Anticommutation bounds for the Kitaev model in a field on a 12-site fragment of the square lattice

With Pauli matrices X, Y, Z on 12 sites, H is the sum of
2XᵢXⱼ on i–j = 1–6, 4–8, 5–9, 10–11
3YᵢYⱼ on i–j = 1–2, 3–4, 5–6, 7–8, 9–10
ZᵢZⱼ on i–j = 3–7, 4–5, 6–10, 8–9, 11–12
−2Zᵢ on every site
Bound its lowest eigenvalue E₀.

Bounds, including those on the stars' eigenvalues, are rounded outwards (lower ones down, upper ones up). Percentages come from the printed bounds.

The 26 terms alone give E₀ ≥ −16×2 − 5×3 − 5×1 = −52. If strings P anticommute in pairs, (Σ cP)² = Σ c². Split H into such groups, and add up their minima:
  2X₁X₆ + 3Y₁Y₂ − 2Z₁ ≥ −√17
  2X₄X₈ + 3Y₃Y₄ − 2Z₄ ≥ −√17
  2X₅X₉ + 3Y₅Y₆ − 2Z₅ ≥ −√17
  2X₁₀X₁₁ + 3Y₉Y₁₀ − 2Z₁₀ ≥ −√17
  3Y₇Y₈ − 2Z₇ ≥ −√13
  the 12 terms left, one by one, ≥ −19
So E₀ ≥ −4×√17 − √13 − 5×1 − 7×2 ≥ −39.098.

Halving some terms between two groups does better:
  X₁X₆ + 1.5Y₁Y₂ − 2Z₁ ≥ −√7.25
  X₁X₆ + 1.5Y₅Y₆ − 2Z₆ ≥ −√7.25
  X₄X₈ + 1.5Y₃Y₄ − 2Z₄ ≥ −√7.25
  X₄X₈ + 1.5Y₇Y₈ − 2Z₈ ≥ −√7.25
  X₅X₉ + 1.5Y₅Y₆ − 2Z₅ ≥ −√7.25
  X₅X₉ + 1.5Y₉Y₁₀ − 2Z₉ ≥ −√7.25
  X₁₀X₁₁ + 1.5Y₉Y₁₀ − 2Z₁₀ ≥ −√7.25
  X₁₀X₁₁ − 2Z₁₁ ≥ −√5
  1.5Y₁Y₂ − 2Z₂ ≥ −2.5
  1.5Y₃Y₄ − 2Z₃ ≥ −2.5
  1.5Y₇Y₈ − 2Z₇ ≥ −2.5
  the 6 terms left, one by one, ≥ −7
So E₀ ≥ −7×√7.25 − √5 − 3×2.5 − 5×1 − 2 ≥ −35.585.

Or split H into stars, each with the field on a site and half of each of its bonds. Their lowest eigenvalues are at least −2.693 for {1,11}, −2.5 for {2,12}, −2.916 for {3,7} and −3.083 for {4,5,6,8,9,10}, so E₀ ≥ −34.716.

From above, take a stabilizer state with Z₁ = Z₂ = Z₃ = Z₄ = Z₉ = Z₁₀ = Z₁₁ = Z₁₂ = +1 and Y₅Y₆ = Y₇Y₈ = −1. Then Z₁₁Z₁₂ = Z₁₁·Z₁₂ = +1 (frustrated). The other 15 terms average 0, as each anticommutes with one of these (X₁X₆ with Z₁, X₄X₈ with Z₄, X₅X₉ with Z₉, X₁₀X₁₁ with Z₁₀, Y₁Y₂ with Z₁, Y₃Y₄ with Z₃, Y₉Y₁₀ with Z₉, Z₃Z₇ with Y₇Y₈, …). So E₀ ≤ −2×3 − 8×2 + 1 = −21.

A Lanczos vector on 4096 states certifies E₀ ≤ −27.46929. Relative to that upper bound, the groups are 30% off, the stars 26% and the stabilizer state 24%. A moment bound minimizes ⟨H⟩ requiring only ⟨O†O⟩ ≥ 0, for O in the span of 1 and:
  the 36 single Paulis (132 moments after symmetry): E₀ ≥ −32.162, 17% off
  the 26 terms, knowing only which anticommute (Lovász): E₀ ≥ −34.673, 26% off
  the terms, with their true products (296 moments): E₀ ≥ −28.036, 2.1% off
  + all strings on a site or bond (1368 moments, 1 s): E₀ ≥ −27.502, 0.12% off
  + products of touching terms (1800 moments, 2 s): E₀ ≥ −27.480, 0.039% off

Uncertified means of each type of term:
term | Lovász | last relaxation | a ground state
XX | −0.327 | −0.386 | −0.383
YY | −0.511 | −0.644 | −0.644
ZZ | −0.847 | 0.466 | 0.472
Z | 0.840 | 0.711 | 0.713